Zero-point isotope shift between ²⁸Si¹²C⁺ and ²⁸Si¹³C⁺

The ⁴Σ⁻ state of ²⁸Si¹²C⁺, not rotating and with electron spin ignored, is modelled in cm⁻¹ on the whole line by

H = −5.80126 d²/dx² + V, V = 28560y² + 1000y³ + 1200y⁴ − 600y⁵, y = 1 − e⁻ˣ < 1.

Here x = 1.7(r − 1.824) for a bond length r in Å, and the reduced mass 8.39792 u gives the kinetic coefficient K = 5.80126. V was fitted to B3LYP/def2-TZVPP energies from 1.58 to 2.24 Å (rms error 4 cm⁻¹ about its unrounded minimum) and made to keep a single well outside that range; the rounded numbers define H.

For ²⁸Si¹³C⁺ (reduced mass 8.87729 u) V is the same and K = 5.488. With E(K) the lowest eigenvalue, bound Δ = E(5.80126) − E(5.488), and the rms spread of r in ²⁸Si¹²C⁺. All claims are about this model, not about experiment.

Bounds, including derived ones and any figure marked "at least", are rounded outwards (lower ones down, upper ones up). Percentages of Δ come from the printed bounds, and ⟨V⟩ is the printed upper bound less the kinetic energy.

Sturm's theorem gives V ≥ 28412(y + 0.00018)² − 0.15, a Morse curve, so at each K used below

E(K) ≥ 1.00018√(28412K) − K/4 − 0.15.

This is 404.45 for ²⁸Si¹²C⁺ and 393.42 for ²⁸Si¹³C⁺. The state exp(−px − be⁻ˣ) has kinetic energy Kp/2. For ²⁸Si¹²C⁺, p = 69.73 and b = 70.2 give 202.26093 and ⟨V⟩ ≈ 203.56181, so E ≤ 405.82274, with energy variance 1.916. For ²⁸Si¹³C⁺, p = 71.73 and b = 72.2 give 196.82712 and ⟨V⟩ ≈ 197.91911, so E ≤ 394.74623, with energy variance 1.799. From V ≥ 28400y² − 3, the next levels are at least 1201.6 and 1169. Temple's inequality subtracts 1.916/795.78 and 1.799/774.25, leaving the lower bounds 405.82032 and 394.74390.

Subtracting gives 9.7 ≤ Δ ≤ 12.5 with the Morse bound. But H is linear in K, so E(K) is concave, and the slope Δ/0.31326 lies between those of chords reaching a distance h further out on either side, to fictitious masses. Errors in E are then multiplied by 0.31326/h, while curvature costs more as h grows. With h = 0.8, the Morse formula gives E(6.60126) ≥ 431.35 and E(4.688) ≥ 363.7, so

(431.35 − 405.82274)/0.8 ≤ Δ/0.31326 ≤ (394.74623 − 363.7)/0.8, or 9.9 ≤ Δ ≤ 12.2.

The table repeats this with three grades of bound on E, each also calculated at the fictitious masses. The last multiplies the trial state by a sextic in y (4 ms per mass), which gives [405.8218207, 405.8218208] and [394.7453664, 394.7453665] for the two real ones.

Δ from | Morse | Temple | Temple, 7 functions
subtraction | [9.7, 12.5] | [11.0740, 11.0789] | [11.0764542, 11.0764544]
h = 3 | [9.6, 13.6] | [9.7, 13.5] | [9.7, 13.5]
h = 0.8 | [9.9, 12.2] | [10.5, 11.7] | [10.5, 11.7]
h = 0.2 | [8.6, 13.4] | [10.82, 11.35] | [10.83, 11.34]
h = 0.05 | [2, 20] | [10.88, 11.28] | [10.90, 11.26]
h = 0.01 | [−33, 53] | [10.83, 11.32] | [10.91, 11.24]

With the Morse bound, chords at h = 0.8 narrow the width from 25% of Δ to 21%. With Temple's, subtraction (0.044% of Δ) beats the best chords (3.6%, at h = 0.05). With 7 functions, subtraction (1.8×10⁻⁶% of Δ) beats the best chords (3.0%, at h = 0.01). The table's best ends give 11.0764542 ≤ Δ ≤ 11.0764544 cm⁻¹. The harmonic rule √28560·(√5.80126 − √5.488) = 11.1424 is too high by at least 0.065; less the Morse term 0.31326/4 it is 11.0641, too low by at least 0.012.

The slope dE/dK is ⟨−d²/dx²⟩. Chords to K = 5.80126 ± 0.006, with 11 functions, put it between 34.8627 and 34.881, so Heisenberg's inequality gives Var x ≥ 1/(4·34.881). In the other direction, the sum rule Σₙ(Eₙ − E₀)|x₀ₙ|² = 5.80126 gives Var x ≤ 5.80126/(E₁ − E₀). From V ≥ 28500(y + 0.0007)² − 3, E₂ ≥ 1995, and Lehmann's method with 10 functions proves E₁ − E₀ ≥ 803.775. Dividing by the scale 1.7 Å⁻¹, the rms spread of r in ²⁸Si¹²C⁺ lies in [4.979, 4.998] pm. A grid solution has 4.989 pm, with 0.67% of the sum rule beyond n = 1 (both uncertified). The harmonic value 4.9657 pm is too low by at least 0.013 pm.

Gaps and ratios use the printed bounds unless stated. Intermediate decimals and uncertified values are each rounded from full precision.